The ground-state spin of Cr₆Gd₂ as a singly bridged double cubane

Sites 1, 3, 4, 6, 7, 8 are Cr³⁺ (s = 3/2); sites 2, 5 are Gd³⁺ (s = 7/2). H = Σ J Sᵢ·Sⱼ over 13 bonds (model values, cm⁻¹):
J = 12 on 1–3, 1–4, 3–4, 6–7, 6–8, 7–8
J = 2 on 4–5
J = 1 on 1–2, 2–3, 2–4, 5–6, 5–7, 5–8
Without diagonalizing, which total spin from 0 to 16 has the least energy E(S)? M is the total Sᶻ.

Bounds are rounded outwards (lower ones down, upper ones up). Differences and the percentage come from the printed bounds.

Lieb–Mattis fails on the loop 1–2–3–1, with its 3 antiferromagnetic bonds. A best collinear state turns 2, 3, 5, 6 down and frustrates 1–4, 2–3, 5–6, 7–8, for an energy −204 + 2×64.5 = −75 and |M| = 4. Others tie with it at |M| = 0.

S(A) sums the spins on the sites A, and a ⊗ b → c gives the sizes of two spins and of their sum. In a coupled state Sᵢ acts as gᵢS(A) (projection theorem), with g = 1 at first. Joining A to B adds the energy K times the product S(A)·S(B), where K = Σ J gᵢgⱼ over the bonds between them:
  S₁ with S₃, 3/2 ⊗ 3/2 → 1: product (2 − 3.75 − 3.75)/2 = −2.75, K = 12, energy −33; g scales by 1/2 and 1/2.
  S(1,3) with S₄, 1 ⊗ 3/2 → 1/2: product (0.75 − 2 − 3.75)/2 = −2.5, K = 2×12×(1/2) = 12, energy −30; g scales by (2 − 2.5)/0.75 = −2/3 and 5/3.
  S₆ with S₇, 3/2 ⊗ 3/2 → 2: product (6 − 3.75 − 3.75)/2 = −0.75, K = 12, energy −9; g scales by 1/2 and 1/2.
  S(6,7) with S₈, 2 ⊗ 3/2 → 1/2: product (0.75 − 6 − 3.75)/2 = −4.5, K = 2×12×(1/2) = 12, energy −54; g scales by (6 − 4.5)/0.75 = 2 and −1.
  S₅ with S(6,7,8), 7/2 ⊗ 1/2 → 3: product (12 − 15.75 − 0.75)/2 = −2.25, K = 2×1 + 1×(−1) = 1, energy −2.25; g scales by (15.75 − 2.25)/12 = 9/8 and −1/8.
  S(1,3,4) with S(5,6,7,8), 1/2 ⊗ 3 → 5/2: product (8.75 − 0.75 − 12)/2 = −2, K = 2×(9/8)×(5/3) = 3.75, energy −7.5; g scales by (0.75 − 2)/8.75 = −1/7 and 8/7.
  S(1,3…8) with S₂, 5/2 ⊗ 7/2 → 6: product (42 − 8.75 − 15.75)/2 = 8.75, K = 2×1×(1/21) + 1×(−5/21) = −1/7, energy −1.25.
So min E ≤ −33 − 30 − 9 − 54 − 2.25 − 7.5 − 1.25 = −137, with S = 6. A matrix-product state certifies E(6) ≤ −138.58. Any sector with a lower bound above that is out.

Split H − 4M into solvable pieces, whose minima add up to a lower bound. M′ is a piece's own M:
  2 S₄·S₅ is least at 3/2 ⊗ 7/2 → 2: 2×(−6.75) = −13.5
  5.5 S(1,3,4)² is least at spin 1/2: 5.5×0.75 = 4.125
  5.5 S(6,7,8)² is least at spin 1/2: 5.5×0.75 = 4.125
  0.5 S(1,2,3,4)² − 4M′ is least at spin 3: 0.5×12 − 4×3 = −6
  0.5 S(5,6,7,8)² − 4M′ is least at spin 3: 0.5×12 − 4×3 = −6
Bonds in several pieces get their full J: 11 + 1 = 12 on 1–3, 1–4, 6–7. The pieces' fields total 4 on every site. Subtract the squares' s(s+1) terms, 150.75. The sum is −13.5 + 4.125 + 4.125 − 6 − 6 − 150.75 = −168, so at M = S, E(S) ≥ −168 + 4S. That reaches −138.58 at S ≈ 7.36, and excludes S ≥ 8.

A moment bound minimizes ⟨H⟩ requiring only ⟨O†O⟩ ≥ 0 for spin polynomials O of a given degree (at degree 3, scalars and vectors on connected sites), and that S² acts as S(S+1) in the moments used. Optimality adds two facts about a sector's lowest state: ⟨[H, Sᵢ·Sⱼ×Sₖ]⟩ = 0, and ⟨[O, [H, O]]⟩ ≥ 0 for O = Σ c Sᵢ·Sⱼ. Certified bounds on E(S) (costs are for S = 6), with a dash where one wasn't run:
S | multiplets | degree 1 (12 moments, <0.1 s) ≥ | degree 2 (116, <0.1 s) ≥ | + optimality (116, 0.2 s) ≥ | + degree 3 (387, 0.4 s) ≥ | trial ≤
0 | 574 | −151.69 | −140.84 | −140.83 | – | −137.07
1 | 1644 | −151.69 | −140.93 | −140.93 | −140.63 | −137.00
2 | 2500 | −151.69 | −141.03 | −141.01 | −140.64 | −136.83
3 | 3052 | −151.69 | −141.15 | −141.12 | −140.67 | −136.72
4 | 3268 | −151.69 | −141.28 | −141.24 | −140.72 | −137.33
5 | 3172 | −151.69 | −141.41 | −141.35 | −140.81 | −137.97
6 | 2828 | −151.69 | −141.52 | −141.46 | −140.96 | −138.58
7 | 2324 | −151.56 | −140.44 | −140.41 | −140.12 | −134.69
The spins not listed are already excluded.

Degree 1 removes none; degree 2 removes none; optimality removes none; degree 3 removes none. E(6) is enclosed to 2.38 cm⁻¹ (1.7% of 138.58). The bounds don't decide among S = 0 to 7. The trial energy for S = 5 is 0.61 cm⁻¹ above that for 6, and E(5) is enclosed to 2.84.

Uncertified mean ⟨Sᶻᵢ⟩ at M = S = 6 in the last relaxation (trial state in brackets): 0.32 (0.29) on {1,3}, 3.14 (3.49) on {2}, −0.87 (−0.97) on {4}, 3.08 (3.28) on {5}, 0.00 (−0.13) on {6,7,8}. Over all sites they add up to M, apart from rounding.